Hydrogen in a hard sphere with an axial octupole and a magnetic field

In atomic units and without spin, H = ½(p + A)² − 1/r + 0.1(2z³ − 3x²z − 3y²z), with A = 2(−y, x, 0), in the continuum ball r < 2, with ψ = 0 at its wall. Enclose E, the lowest level with L_z = 0. Levels are counted within that sector.

Bounds are rounded outwards (lower ones and floors down, upper ones up). Gaps come from the printed numbers.

Split off U = 0.1(2z³ − 3x²z − 3y²z) + 2(x² + y²), which is at least −1.6 in the ball. The rest, including 2L_z, separates, and local energies bound its first levels:
level | orbital | at least | with U = −1.6
1 | 1s | −0.126 | −1.726
2 | 2p | 1.576 | −0.024
3 | 3d | 3.327 | 1.727
4 | 2s | 3.327 | 1.727
5 | 4f | 5.342 | 3.742

Try f = (2 − r)Y(0, 0), where Y(ℓ, m) are normalized spherical harmonics with Condon–Shortley signs.
  (2z³ − 3x²z − 3y²z)Y(0, 0) = r³[(2√7/7)Y(3, 0)], and ⟨r³⟩ = 10/7.
  (x² + y²)Y(0, 0) = r²[(2/3)Y(0, 0) − (2√5/15)Y(2, 0)], and ⟨r²⟩ = 8/7.
With ⟨½p²⟩ = 5/4 and ⟨1/r⟩ = 5/4, E ≤ 1.25 − 1.25 + 32/21 ≤ 1.524, and the variance is 3.722. Temple's bound E ≥ ⟨H⟩ − variance/(ρ − ⟨H⟩) needs a floor ρ under level 2 but above ⟨H⟩, and −0.024 is too low.

To raise it, replace U by sU − 1.6(1 − s), so that every level rises with s. A floor ρ for one level then stays valid at larger s. There, each negative root of (H − ρ)v = μ(H − ρ)²v in a basis gives a floor ρ + 1/μ for one of the levels below (Lehmann). With 105 polynomials, and each s chosen beforehand from their Ritz values:
s | floor used | new floors, from level 1 | seconds, given the matrices
0.45 | 3.742 for level 5 | −0.543, 1.153, 2.819, 3.559 | 0.006
0.7 | 3.559 for level 4 | 0.073, 1.773, 3.404 | 0.007
1 | 3.404 for level 3 | 0.785, 2.490 | 0.006
With ρ = 2.490 as the floor for level 2, the single function f gives about 1.5238 − 3.722/0.9662, so E ≥ −2.4. Four orthogonal functions, each normalized, do better:
function | row of H | row of H² | coefficient
(2 − r)Y(0, 0) | 1.524, 1.669, −0.823, 0 | 6.044, 13.684, −7.512, −3.457 | 20
(2 − r)(r − 1)Y(0, 0) | 1.669, 5.278, −0.871, −0.602 | 13.684, 44.229, −13.743, −16.526 | −5
r²(2 − r)Y(2, 0) | −0.823, −0.871, 5.689, 2.511 | −7.512, −13.743, 47.269, 73.582 | 3
r²(2 − r)(r − 7/5)Y(2, 0) | 0, −0.602, 2.511, 12.850 | −3.457, −16.526, 73.582, 288.370 | −1
That mixture has ⟨H⟩ ≈ 378.085/435 ≈ 0.869, ⟨H²⟩ ≈ 542.694/435 ≈ 1.248 and variance 0.493, so 0.56 ≤ E ≤ 0.87.

Lehmann's lower bound is Temple's for the best mixture. Here it and Ritz's upper bound use polynomials in r, x, y and z that vanish at the wall, and Δ ≈ 1.70 is the distance to level 2.
degree | functions | Lehmann from 2.490 | Ritz | gap/Δ | seconds, given the matrices
1 | 1 | −2.4 | 1.6 | 2.4 | 0.005
2 | 3 | 0.39 | 0.89 | 0.29 | 0.004
3 | 6 | 0.65 | 0.81 | 0.094 | 0.005
4 | 10 | 0.764 | 0.789 | 0.015 | 0.005
5 | 15 | 0.7834 | 0.7861 | 0.0016 | 0.005
7 | 28 | 0.785523 | 0.785556 | 1.9e-5 | 0.005
9 | 45 | 0.7855429 | 0.7855456 | 1.6e-6 | 0.005
11 | 66 | 0.785545378 | 0.785545428 | 2.9e-8 | 0.006
The first floor, −0.024, is below E itself.

The best function has ⟨2z³ − 3x²z − 3y²z⟩ ≈ −0.0417 (f has 0) and ⟨x² + y²⟩ ≈ 0.369 (f has 0.762), and its largest weights are 0.9832 on Y(0, 0), 0.0160 on Y(2, 0), 3.1e-4 on Y(3, 0), 2.8e-4 on Y(1, 0) and 1.7e-4 on Y(4, 0) (uncertified).

Scaling the applied fields:
factor | steps in s | level 2's floor before | after | lower | upper
0.1 | 1 | 1.416 | 1.587 | −0.11340 | −0.11339
0.3 | 1 | 1.096 | 1.673 | −0.02308 | −0.02307
0.7 | 1 | 0.456 | 2.066 | 0.37319 | 0.37320
1 | 3 | −0.024 | 2.490 | 0.78554 | 0.78555
1.3 | 3 | −0.504 | 2.814 | 1.24506 | 1.24507